Cutting a 12-site piece of the triangular lattice into fragments: lower bounds in the Hubbard model

The sites, with one orbital each, lie on a triangular grid:

 1   2       3
   4   5   6   7   8
         9      10
          11  12

The 17 nearest-neighbour bonds are 1–2, 4–5–6–7–8, 11–12, 1–4, 2–4, 2–5, 3–6, 3–7, 5–9, 6–9, 7–10, 8–10, 9–11 and 10–12. The Hamiltonian is H = −t Σ hᵢⱼ + U Σ nᵢ↑nᵢ↓, where hᵢⱼ = Σσ (c†ᵢσ cⱼσ + h.c.) hops along a bond. Here t = 1 and U = 4, so energies are in units of t.

We bound E₀, the lowest energy of this finite lattice model with 10 electrons, using interacting pieces of at most five sites.

Bounds are rounded outwards (lower ones down, upper ones up, after a tiny safety margin that can shift even round values), unless marked “about”. Gaps and percentages come from the printed numbers.

From above, the best determinant found, which breaks spin symmetry with |n↑ − n↓| up to 0.74, gives −10.144 and a Lanczos vector of spin 0 over 627,264 determinants gives E₀ ≤ −11.808, with a hopping energy of −15.5. For a lower bound, put xᵢ = nᵢ − 1 and qᵢ = xᵢ²/2. Since Σxᵢ = −2, the on-site terms equal 4Σqᵢ − 4, and any multiple μ(Σxᵢ + 2) can be subtracted. If H is cut into pieces, E₀ is at least the sum of their lowest eigenvalues, each taken over all electron numbers N and spins S (Anderson's bound).

Start with the bonds. Each term is shared equally among those of the 17 pieces that contain it. Here μ = −3, which leaves a constant of 2. Like pieces share a row.

piece | how many | N, S | energy ≥
−h₁₂ + 2q₁ + (4/3)q₂ + (3/2)x₁ + x₂ | 5 | 1, 1/2 | −1.421
−h₂₄ + (4/3)(q₂ + q₄) + x₂ + x₄ | 1 | 2, 0 | −1.442
−h₂₅ + (4/3)q₂ + q₅ + x₂ + (3/4)x₅ | 5 | 2, 0 | −1.509
−h₃₆ + 2q₃ + q₆ + (3/2)x₃ + (3/4)x₆ | 3 | 2, 0 | −1.450
−h₅₆ + q₅ + q₆ + (3/4)(x₅ + x₆) | 2 | 2, 0 | −1.562
−h₁₁,₁₂ + 2(q₁₁ + q₁₂) + (3/2)(x₁₁ + x₁₂) | 1 | 1, 1/2 | −1.501

So E₀ ≥ 2 − 5×1.421 − 1.442 − 5×1.509 − 3×1.450 − 2×1.562 − 1.501 = −23.067. The pieces' ground states disagree: ⟨q₈⟩ is 0.179 in {7, 8} but 0.271 in {8, 10} (the symmetry-averaged trial state has 0.132). Moving a little of a term to the piece where it contributes the higher energy raises the sum.

The next table tunes the shares, then adds a free-electron piece that spans the whole graph (its minimum is −Σ|one-electron levels|), and then lets overlapping pieces trade terms Sᵢ·Sⱼ, xᵢxⱼ and longer hops that cancel in the sum. Each entry has its own tuned μ. A piece that lies inside a larger one is dropped.

pieces | how many | sites in each | equal | tuned | free piece | trades | gap/hopping energy | seconds
bonds | 17 | 2 | −22.95 | −22.65 | −15.93 | −15.93 | 27% | 1.3
stars (a site and its neighbours) | 8 | 3–5 | −14.55 | −12.99 | −12.99 | −12.86 | 6.8% | 2.9
connected triples | 25 | 3 | −17.96 | −15.63 | −14.35 | −14.12 | 15% | 5.2
connected sets of four | 38 | 4 | −17.05 | −13.24 | −13.22 | −12.97 | 7.5% | 23

For the stars, the three steps remove 57%, 0% and 5% of the equal shares' gap. Without the free piece, the tuned bonds do worse than simply dropping U, which gives about −17.74.

Here is a whole certificate on the stars, with the shares from the column “tuned” rounded. Here μ = −0.6, which leaves a constant of −2.8. A piece's slack is its mean in the trial state less its bound.

piece | copies | N, S | energy ≥ | slack
−(h₁₂ + h₁₄) − 0.85h₂₄ − 0.65(h₂₅ + h₄₅) + 4q₁ + 3.4(q₂ + q₄) + 0.35q₅ + 0.6x₁ + 0.25(x₂ + x₄) − 0.15x₅ | 1 | 3, 1/2 | −2.120 | 0.122
−0.15h₂₄ − 0.35(h₂₅ + h₄₅ + h₅₆) − 0.5h₅₉ − 0.05h₆₉ + 0.6(q₂ + q₄) + 2.7q₅ + 0.5q₉ + 0.35(x₂ + x₄) + 0.65x₅ + 0.05x₉ | 1 | 3, 1/2 | −1.219 | 0.194
−0.85h₃₆ − 0.15h₃₇ − 0.5(h₅₆ + h₆₉) − 0.55h₆₇ + 2.05q₃ + 0.15q₅ + 3.35q₆ + 0.05q₇ + 0.2q₉ + 0.3x₃ + 0.05(x₅ + x₉) + 0.8x₆ − 0.1x₇ | 1 | 4, 0 | −1.617 | 0.150
−0.15h₃₆ − 0.85h₃₇ − 0.45(h₆₇ + h₇,₁₀) − 0.7h₇₈ − 0.1h₈,₁₀ + 1.95q₃ + 0.3q₆ + 3.4q₇ + 1.25q₈ + 0.25q₁₀ + 0.3x₃ − 0.15x₆ + 0.8x₇ + 0.2x₈ − 0.1x₁₀ | 1 | 5, 1/2 | −1.574 | 0.143
−0.15h₅₆ − 0.5(h₅₉ + h₉,₁₁) − 0.45h₆₉ + 0.8q₅ + 0.35(q₆ + q₁₁) + 3.05q₉ + 0.05x₅ − 0.05x₆ + 0.4x₉ + 0.1x₁₁ | 1 | 4, 1 | −0.955 | 0.227
−0.3h₇₈ − 0.55h₇,₁₀ − 0.9h₈,₁₀ − 0.7h₁₀,₁₂ + 0.55q₇ + 2.75q₈ + 3.65q₁₀ + 0.85q₁₂ − 0.1x₇ + 0.4x₈ + 0.65x₁₀ + 0.2x₁₂ | 1 | 4, 0 | −1.422 | 0.154
−0.5h₉,₁₁ − 0.65h₁₁,₁₂ + 0.25q₉ + 3.2q₁₁ + 1.05q₁₂ + 0.1x₉ + 0.45x₁₁ + 0.2x₁₂ | 1 | 2, 0 | −0.868 | 0.148
−0.3h₁₀,₁₂ − 0.35h₁₁,₁₂ + 0.1q₁₀ + 0.45q₁₁ + 2.1q₁₂ + 0.05(x₁₀ + x₁₁) + 0.2x₁₂ | 1 | 3, 1/2 | −0.469 | 0.098

So E₀ ≥ −2.8 − 2.120 − 1.219 − 1.617 − 1.574 − 0.955 − 1.422 − 0.868 − 0.469 = −13.044. The slacks add up to 1.236, which is this certificate's gap, and 18% of that lies in the piece on {5, 6, 9, 11}. The best entry in the table of all the cuts gives −12.86 ≤ E₀ ≤ −11.808.